Weighted clusters for the spin-1/2 XXZ model on the diamond-decorated square lattice, J = (1, 1), Δ = 2

Spins 1/2 sit on the infinite square lattice with every bond replaced by a bonded pair of sites, each joined to both its ends. Its 2D cell has five sites (A, B1 to B4), and B1(0,−1) is B1 shifted by (0,−1) cells. Each cell's ten bonds form two symmetry classes:
class 1, J₁ = 1: A–B1, A–B1(0,−1), A–B2, A–B2(0,−1), A–B3, A–B3(1,0), A–B4, A–B4(1,0) (making a connected net)
class 2, J₂ = 1: B1–B2, B3–B4 (making dimers)
H = Σ J (SˣᵢSˣⱼ + SʸᵢSʸⱼ + Δ SᶻᵢSᶻⱼ) counts each bond once, with Δ = 2 and ħ = 1. Bound the ground-state energy per site, e.

Bounds are rounded outwards (lower ones down, upper ones up), and a tiny safety margin can shift even round values. Gaps and percentages come from the printed numbers.

Let t₁, t₂ be the means of ⟨SˣSˣ + SʸSʸ⟩ over each class and z₁, z₂ those of ⟨SᶻSᶻ⟩ over each class. Then e = 1.6 t₁ + 0.4 t₂ + 3.2 z₁ + 0.8 z₂. One bond splits by its total Sᶻ, with levels −1, 0, 0.5. Term by term, e ≥ −2 × 1 = −2.0000.

Any state bounds e from above. These repeat a unit along the given cell vectors, perhaps with commuting or disjoint gates on top, so that interval arithmetic can evaluate them on the infinite lattice.
optimized unit | repeated by | e ≤
five unentangled spins | (1,0) (0,1) | −0.6 + 10⁻⁶
five spins with 10 commuting gates exp(−iθSᶻSᶻ), one a bond, in local axes | (1,0) (0,1) | −0.6511
one 15-site cluster | (1,1) (1,−2) | −0.6349
one 15-site cluster joined by three 4-site gates | (1,0) (0,3) | −0.6500

For Anderson's cluster bound, spread one cell's total couplings, 8 for t₁, 2 for t₂, 16 for z₁ and 4 for z₂, over the matching terms in a cluster, to make an operator W. Averaged over its symmetry copies, ⟨W⟩ = 5e in the ground state, so e ≥ λ/5 for its lowest eigenvalue λ. The weights can be tuned, and other terms added with weights that cancel over equivalent places, since neither changes that average. These are six of 45 clusters tried with tuned weights, each the best trade-off of bound and simplicity in its size range, except V, picked as a weaker contrast:
I, a triangle with two of its seven neighbours: A, B1, B2, B1(0,−1), B2(0,−1)
II, a class-1 bond with five of its eight neighbours: A, B1, B2(0,−1), B4, B4(1,0), B3, B3(1,0)
III, A with its eight neighbours: A, B1, B2, B3, B4, B1(0,−1), B2(0,−1), B3(1,0), B4(1,0)
IV, a triangle with its seven neighbours and one further site: A, B1, B2, A(0,1), B1(0,−1), B2(0,−1), A(0,−1), B3, B4, B3(1,0), B4(1,0)
V, a class-1 octagon with four of its 20 neighbours: A, B1, A(0,1), B3(0,1), A(−1,1), B1(−1,0), A(−1,0), B3, B2, B4, B2(−1,0), B4(0,1)
VI, A with its eight neighbours and four further sites: A, B1, B2, B3, B4, B1(0,−1), B2(0,−1), B3(1,0), B4(1,0), A(1,0), A(−1,0), A(0,1), A(0,−1)

The table has certified lower bounds on e, with the number of free weights in brackets. The gap is from a row's best bound to the best trial state's energy, relative to that energy's magnitude, 0.6511.
cluster | sites | bonds by class | equal weights | tuned weights | added pair terms | added four-site terms | gap | seconds
I | 5 | 4+2 | −0.7301 | none free | none free | none free | 12% | <0.1
II | 7 | 6+2 | −0.7643 | −0.6793 (2) | −0.6793 (4) | −0.6793 (15) | 4.3% | 0.5
III | 9 | 8+4 | −0.6569 | none free | none free | none free | 0.89% | 0.5
IV | 11 | 12+4 | −0.7535 | −0.6533 (6) | −0.6530 (10) | −0.6530 (108) | 0.29% | 3
V | 12 | 16+4 | −0.7116 | none free | none free | none free | 9.3% | 0.6
VI | 13 | 16+4 | −0.7454 | −0.6524 (2) | none free | not run | 0.20% | 2
On VI, tuned weights close 99% of the gap from −0.7454 and added pair terms none. The 11 sites of IV beat the 12 of V by 0.0586.

Number the sites of IV from 1 to 11. Each row's terms share its weight evenly.
for | terms | equal weight | mean in a ground state of that W | tuned weight
t₁ | 1–2, 1–3, 1–5, 1–6 | 8/3 | −0.166 | 3.9
t₁ | 1–8, 1–9, 1–10, 1–11 | 8/3 | 0.000 | 3.6
t₁ | 2–4, 3–4, 5–7, 6–7 | 8/3 | −0.271 | 0.5
t₂ | 2–3, 5–6 | 1 | 0.100 | 2
t₂ | 8–9, 10–11 | 1 | −0.500 | 0
z₁ | 1–2, 1–3, 1–5, 1–6 | 16/3 | −0.176 | 9
z₁ | 1–8, 1–9, 1–10, 1–11 | 16/3 | 0.000 | 7
z₁ | 2–4, 3–4, 5–7, 6–7 | 16/3 | −0.200 | 0
z₂ | 2–3, 5–6 | 2 | 0.150 | 1.5
z₂ | 8–9, 10–11 | 2 | −0.250 | 2.5
Equal weights let z₁ be −0.200 on 2–4 but 0.000 on the equivalent 1–8. Tuning gives these two terms the weights 0 and 1.8, and both means become −0.232 in a mixture of the tuned W's lowest states. For total Sᶻ = 1/2, 3/2, 5/2, 7/2, 9/2, W's lowest levels are −3.1341, −3.1795, −3.2667, −3.2603, −3.2511, and no other sector goes below the least of them. With these rounded weights, interval Cholesky factorization proves W ≥ −3.2668, so e ≥ −0.6534. The table's −0.6533 comes from a separate certificate, with the weights tuned to seven decimals.

That optimum still tells apart operators that the lattice makes equivalent. Added terms equalize the set below, the best of up to four tried, using one of the four further free weights.
added terms | mean beforehand | weight
SˣSˣ + SʸSʸ on 2–6, 3–5 | 0.006 | −0.641
SˣSˣ + SʸSʸ on 8–11, 9–10 | 0.009 | 0.641
The ten earlier weights are now 3.735, 3.674, 0.591, 2.034, −0.034, 9.553, 6.477, −0.03, 1.35, 2.65. With this rounding, W ≥ −3.2649, so e ≥ −0.6530, a gain of 0.0004.

The best lower bound is the table's entry for VI with tuned weights, whose certificate isn't printed. So −0.6524 ≤ e ≤ −0.6511. Diagonalizing 10 sites with periods (1,1) (1,−1) gives an uncertified −0.6538, which the lower bound rules out for the infinite lattice.

Retuning cluster IV, without added terms, at other values of Δ gives these bounds, beside its uncertified means:
Δ | e ≥ | t₁ | t₂ | z₁ | z₂
0.5 | −0.3695 | −0.27 | 0.24 | −0.04 | 0.01
1 | −0.4001 | −0.12 | −0.18 | −0.06 | −0.09
1.5 | −0.5194 | −0.09 | 0.02 | −0.22 | 0.23
2.5 | −0.7933 | −0.05 | 0.01 | −0.24 | 0.24
3 | −0.9364 | −0.05 | 0.004 | −0.24 | 0.25
4 | −1.2276 | −0.03 | 0.002 | −0.25 | 0.25
Used as a trial state at another Δ, the original ground state has energy e + (1.6 z₁ + 0.4 z₂)(Δ − 2), which can't be below that row's bound. Since e ≤ −0.6511, Δ = 2.5 gives 1.6 z₁ + 0.4 z₂ ≥ (−0.7933 + 0.6511)/0.5 ≥ −0.285 and Δ = 1.5 gives 1.6 z₁ + 0.4 z₂ ≤ (−0.5194 + 0.6511)/(−0.5) ≤ −0.263.